Two-electron density-matrix bounds for phosphole (C₄H₅P), (12e, 11o)

The model geometry is Cs, with these bond lengths in Å: C1–C2, C3–C4 1.35; C1–C4 1.44; C2–P, C3–P 1.80; C1–H1, C4–H5 1.08; C2–H2, C3–H4 1.08; P–H3 1.40. Angles: C3–P–C2 89°, H3–P–C2 97°, H2–C2–P 123°, H1–C1–C2 124°. Dihedrals: C3–P–C2–C1 7°, H2–C2–P–C3 −179°, H1–C1–C2–P 176°, H3–P–C2–C1 about 104°. H is the Coulomb Hamiltonian of 12 electrons in the 11 natural orbitals of a ¹A′ CASSCF/def2-SVP solution, with 16 inner orbitals (10 a′, 6 a″) kept full. This finite model is defined by its integrals in double precision, and its lower bounds say nothing about the continuum.

Orbitals (Cs labels; main atomic weights):
1 (a′): on P; P 3p 48%, P 3s 43%
2 (a′): σ(C2–H2, C3–H4); H2/H4 1s 43%, C2/C3 2p 38%
3 (a″): σ(C2–H2, C3–H4); H2/H4 1s 45%, C2/C3 2p 42%
4 (a′): σ(P–H3); P 3p 46%, H3 1s 45%
5 (a′): π(C–C); C1/C4 2p 67%, C2/C3 2p 30%
6 (a″): π(C1–C2, C3–C4); C2/C3 2p 67%, C1/C4 2p 32%
7 (a′): π*(C1–C2, C3–C4); C2/C3 2p 61%, C1/C4 2p 33%
8 (a″): π*(C–C); C1/C4 2p 67%, C2/C3 2p 32%
9 (a′): σ*(P–H3); P 3p 46%, H3 1s 43%
10 (a′): σ*(C2–H2, C3–H4); H2/H4 1s 54%, C2/C3 2p 22%
11 (a″): σ*(C2–H2, C3–H4); H2/H4 1s 53%, C2/C3 2p 27%

The determinant Φ with occupations |22222200000⟩ lies at −494.8522 hartree. E is H's lowest singlet eigenvalue, in millihartree (mEh) from there, and −E will be called the correlation energy. How closely does each positivity condition bound E, and what does it forbid?

Energy bounds are rounded outwards (lower ones down, upper ones up). The gaps and percentages that follow come from the printed numbers, and are rounded down where marked ≥.

⟨H⟩ is linear in the one- and two-electron density matrices (the moments), so its minimum under conditions that every state obeys is a lower bound, here certified in interval arithmetic. The minimizing moments are called the optimum. With annihilators a, occupations n = a†a and their total N, ⟨B†B⟩ ≥ 0 for any linear combination B of monomials aa (D), a†a† (Q) or a†a (G). For aaa (T1) or a†aa (T2), the three-electron terms cancel in ⟨B†B + BB†⟩ ≥ 0. The moments are spin-invariant, and obey the sum rules ⟨X(N − 12)⟩ = ⟨XS_z⟩ = 0 for X = 1 or a†a. So the 12 electrons form 21 singlet and 45 triplet pairs, and the 10 holes 15 and 30. The 1,969 distinct moments fill blocks of these sizes.
operators | A′ | A″
D, Q, spin 0 | 38 | 28
D, Q, spin 1 | 27 | 28
G, spin 0 | 65 | 56
G, spin 1 | 65 | 56
T1, spin 1/2 | 224 | 216
T1, spin 3/2 | 77 | 88
T2, spin 1/2 | 679 | 652
T2, spin 3/2 | 301 | 304

H couples Φ by V = 121 mEh to a function with occupations |22221111000⟩ that lies Δ = 879 above it, so those two alone reach about Δ/2 − √(V² + Δ²/4) = −16. Full CI (30,632 ¹A′ functions) gives a state Ψ with the leading weights |22222200000⟩ 0.889, |22221111000⟩ 0.032, |22222020000⟩ 0.027, |21122200011⟩ 0.0070, |22202200200⟩ 0.0068, |22220220000⟩ 0.0061 and occupations 1.997, 1.982, 1.981, 1.979, 1.937, 1.892, 0.113, 0.062, 0.021, 0.018, 0.018. Ψ proves E ≤ −107.1336 and is numerically exact, so a lower bound's gap to that is its own slack. Among cheaper upper bounds, CISD (258 functions) gives −99.2, CISDT (1,762 functions) gives −99.6 and CISDTQ (6,824 functions) gives −106.90.

In the ladder, Pauli caps each spin orbital at one electron. An eigenvalue is the least value of a condition's mean square over B with coefficients of norm 1, and the last column has those below −10⁻⁵ of the next two conditions, at each optimum.
conditions | E ≥ | gap | gap over −E | seconds | eigenvalues
D | −10333 | 10225.8664 | 9545% | 3.8 | Q −5.0, G −30
D+Pauli | −6184 | 6076.8664 | 5672% | 4.2 | Q −1.0, G −10
DQ | −1637 | 1529.8664 | 1428% | 4.8 | G −4.0, T1 −0.50
DG | −124.17 | 17.0364 | 16% | 4.9 | Q −0.039, T1 −0.039
DQG | −117.56 | 10.4264 | 9.7% | 5.1 | T1 −0.0094, T2 −0.014
DQG+T1 | −109.73 | 2.5964 | 2.4% | 13 | T2 −0.0047
DQG+T2 | −107.3267 | 0.1931 | 0.18% | 156 | –
DQG+T1+T2 | −107.3267 | 0.1931 | 0.18% | 167 | –

D alone lets orbital 2 [σ(C2–H2, C3–H4)] hold 5.85 electrons, and Pauli closes 41% of the D gap.

The D+Pauli optimum violates Q, for example on orbitals 2, 3 [σ(C2–H2, C3–H4)]. For B = a†₂↑a†₃↑, B†B = (1−n₂↑)(1−n₃↑) = 1 − n₂↑ − n₃↑ + n₂↑n₃↑ has the rounded mean 0.000 in Ψ, but −0.974 in that optimum. In all, Q closes 75% of the D+Pauli gap. Imposing this inequality alone gives E ≥ −6163, or 0.5% of the gain from Q. All of Q on these 2 orbitals gives E ≥ −5155, or 23% of that gain.

The DQ optimum violates G, for example on orbitals 3 [σ(C2–H2, C3–H4)], 6 [π(C1–C2, C3–C4)] and 11 [σ*(C2–H2, C3–H4)]. Take B₁ = a†₆↑a₁₁↑ and B₂ = a†₆↑a₃↑.
rounded mean of | Ψ | DQ
B₁†B₁ = (1−n₆↑)n₁₁↑ = n₁₁↑ − n₆↑n₁₁↑ | 0.001 | −0.067
B₂†B₂ = n₃↑(1−n₆↑) = n₃↑ − n₃↑n₆↑ | 0.053 | −0.222
B₁†B₂ = (1 − n₆↑)a†₁₁↑a₃↑ | 0.000 | −0.640
The last column's −0.222 for B₂ is already impossible, and the cross term makes it worse. For B = B₁ + B₂, ⟨B†B⟩ = −0.067 − 0.222 − 2×0.640 = −1.569, against 0.054 in Ψ. In all, G closes 99.3% of the DQ gap. Imposing this 2×2 block alone gains next to nothing. All of G on these 3 orbitals gives E ≥ −1628, or 0.6% of the gain from G.

The DG optimum violates Q, for example on orbitals 3 [σ(C2–H2, C3–H4)], 6 [π(C1–C2, C3–C4)] and 7 [π*(C1–C2, C3–C4)]. Take B₁ = a†₇↑a†₇↓, B₂ = a†₆↑a†₆↓ and B₃ = a†₃↑a†₃↓.
rounded mean of | Ψ | DG
B₁†B₁ = (1−n₇↑)(1−n₇↓) = 1 − n₇↑ − n₇↓ + n₇↑n₇↓ | 0.924 | 0.922
B₂†B₂ = (1−n₆↑)(1−n₆↓) = 1 − n₆↑ − n₆↓ + n₆↑n₆↓ | 0.035 | 0.036
B₃†B₃ = (1−n₃↑)(1−n₃↓) = 1 − n₃↑ − n₃↓ + n₃↑n₃↓ | 0.004 | 0.005
B₁†B₂ = a₇↓a₇↑a†₆↑a†₆↓ = a†₆↑a†₆↓a₇↓a₇↑ | −0.162 | −0.164
B₁†B₃ = a₇↓a₇↑a†₃↑a†₃↓ = a†₃↑a†₃↓a₇↓a₇↑ | −0.007 | −0.048
B₂†B₃ = a₆↓a₆↑a†₃↑a†₃↓ = a†₃↑a†₃↓a₆↓a₆↑ | 0.002 | −0.008
For B = B₁ + 3B₂ + 4B₃, the last column gives ⟨B†B⟩ = 0.922 + 9×0.036 + 16×0.005 − 6×0.164 − 8×0.048 − 24×0.008 = −0.234, against 0.323 in Ψ. In all, Q closes 39% of the DG gap. Imposing this 3×3 block alone gives E ≥ −124.14, or 0.5% of the gain from Q. All of Q on these 3 orbitals gives E ≥ −124.14, or 0.5% of that gain.

The DQG optimum violates T1, for example on orbitals 5 [π(C–C)], 6 [π(C1–C2, C3–C4)] and 8 [π*(C–C)]. Take B₁ = a₈↑a₆↑a₅↓ and B₂ = a₈↓a₆↑a₅↑ (braces are anticommutators).
rounded mean of | Ψ | DQG
{B₁†, B₁} = n₅↓n₆↑n₈↑ + (1−n₅↓)(1−n₆↑)(1−n₈↑) = 1 − n₅↓ − n₆↑ − n₈↑ + n₅↓n₆↑ + n₅↓n₈↑ + n₆↑n₈↑ | 0.011 | 0.001
{B₂†, B₂} = n₅↑n₆↑n₈↓ + (1−n₅↑)(1−n₆↑)(1−n₈↓) | 0.003 | −0.001
{B₁†, B₂} = [n₆↑ + (1−n₆↑)]a†₅↓a†₈↑a₈↓a₅↑ = a†₅↓a†₈↑a₈↓a₅↑ | 0.005 | 0.006
The last column's −0.001 for B₂ is already impossible, and the cross term makes it worse. For B = B₁ − B₂, ⟨B†B + BB†⟩ = 0.001 − 0.001 − 2×0.006 = −0.012, against 0.004 in Ψ. In all, T1 closes 75% of the DQG gap. Imposing this 2×2 block alone gives E ≥ −117.03, or 6.8% of the gain from T1. All of T1 on these 3 orbitals gives E ≥ −117.00, or 7.2% of that gain.

The DQG optimum violates T2, for example on orbitals 5 [π(C–C)], 7 [π*(C1–C2, C3–C4)] and 8 [π*(C–C)]. Take B₁ = a†₅↓a₇↑a₅↑ and B₂ = a†₈↓a₈↑a₇↑.
rounded mean of | Ψ | DQG
{B₁†, B₁} = n₅↑(1−n₅↓)n₇↑ + (1−n₅↑)n₅↓(1−n₇↑) = n₅↓ − n₅↑n₅↓ + n₅↑n₇↑ − n₅↓n₇↑ | 0.011 | 0.001
{B₂†, B₂} = n₇↑n₈↑(1−n₈↓) + (1−n₇↑)(1−n₈↑)n₈↓ | 0.003 | −0.001
{B₁†, B₂} = −[n₇↑ + (1−n₇↑)]a†₅↑a†₈↓a₈↑a₅↓ = −a†₅↑a†₈↓a₈↑a₅↓ | −0.005 | −0.006
The last column's −0.001 for B₂ is already impossible, and the cross term makes it worse. For B = B₁ + B₂, ⟨B†B + BB†⟩ = 0.001 − 0.001 − 2×0.006 = −0.012, against 0.004 in Ψ. In all, T2 closes 98% of the DQG gap. Imposing this 2×2 block alone gives E ≥ −116.90, or 6.4% of the gain from T2. All of T2 on these 3 orbitals gives E ≥ −116.69, or 8.5% of that gain.

The DQG+T1 optimum violates T2, for example on orbitals 1 [on P], 7 [π*(C1–C2, C3–C4)] and 9 [σ*(P–H3)]. Take B₁ = a†₁↓a₉↑a₁↑ and B₂ = a†₁↓a₇↑a₁↑.
rounded mean of | Ψ | DQG+T1
{B₁†, B₁} = n₁↑(1−n₁↓)n₉↑ + (1−n₁↑)n₁↓(1−n₉↑) = n₁↓ − n₁↑n₁↓ + n₁↑n₉↑ − n₁↓n₉↑ | 0.00040 | 0.00027
{B₂†, B₂} = n₁↑(1−n₁↓)n₇↑ + (1−n₁↑)n₁↓(1−n₇↑) | 0.00025 | 0.00001
{B₁†, B₂} = [n₁↑(1−n₁↓) − (1−n₁↑)n₁↓]a†₉↑a₇↑ = (n₁↑ − n₁↓)a†₉↑a₇↑ | 0.00008 | 0.00018
In the last column the cross term's size exceeds the Cauchy–Schwarz limit √(0.00027×0.00001) = 0.00005. For B = B₁ − 2B₂, ⟨B†B + BB†⟩ = 0.00027 + 4×0.00001 − 4×0.00018 = −0.00041, against 0.00108 in Ψ. In all, T2 closes 93% of the DQG+T1 gap. Imposing this 2×2 block alone gains next to nothing. All of T2 on these 3 orbitals gains next to nothing.

The optima's moments, here and above, are uncertified. In this selection, n with no arrow counts both spins, and S is an orbital's spin.
rounded mean of | Ψ | DQG+T1+T2 | DQG+T1 | DQG | DQ
n₁ | 1.997 | 1.997 | 1.997 | 1.994 | 1.982
n₂ | 1.982 | 1.982 | 1.981 | 1.980 | 1.001
n₃ | 1.981 | 1.981 | 1.980 | 1.980 | 1.000
n₄ | 1.979 | 1.979 | 1.979 | 1.976 | 1.003
n₅ | 1.937 | 1.937 | 1.936 | 1.932 | 1.001
n₆ | 1.892 | 1.892 | 1.890 | 1.883 | 1.000
n₇ | 0.113 | 0.113 | 0.116 | 0.125 | 1.009
n₈ | 0.062 | 0.062 | 0.063 | 0.067 | 1.000
n₉ | 0.021 | 0.021 | 0.022 | 0.023 | 1.004
n₁₀, n₁₁ | 0.018 | 0.018 | 0.019 | 0.020 | 1.000
a†₇↑a†₇↓a₆↓a₆↑ | −0.162 | −0.162 | −0.161 | −0.160 | 0.002
a†₉↑a†₉↓a₄↓a₄↑ | −0.087 | −0.087 | −0.088 | −0.091 | −0.002
a†₈↑a†₈↓a₅↓a₅↑ | −0.079 | −0.080 | −0.083 | −0.112 | −0.002
S₇·S₈ | −0.022 | −0.022 | −0.021 | −0.016 | −0.005
S₅·S₆ | −0.022 | −0.022 | −0.021 | −0.016 | 0.000

So −107.3267 ≤ E ≤ −107.1336. CISD provably holds at least 99.2/117.56 ≥ 84.3% of the correlation energy by DQG, and 99.2/107.3267 ≥ 92.4% by DQG+T1+T2.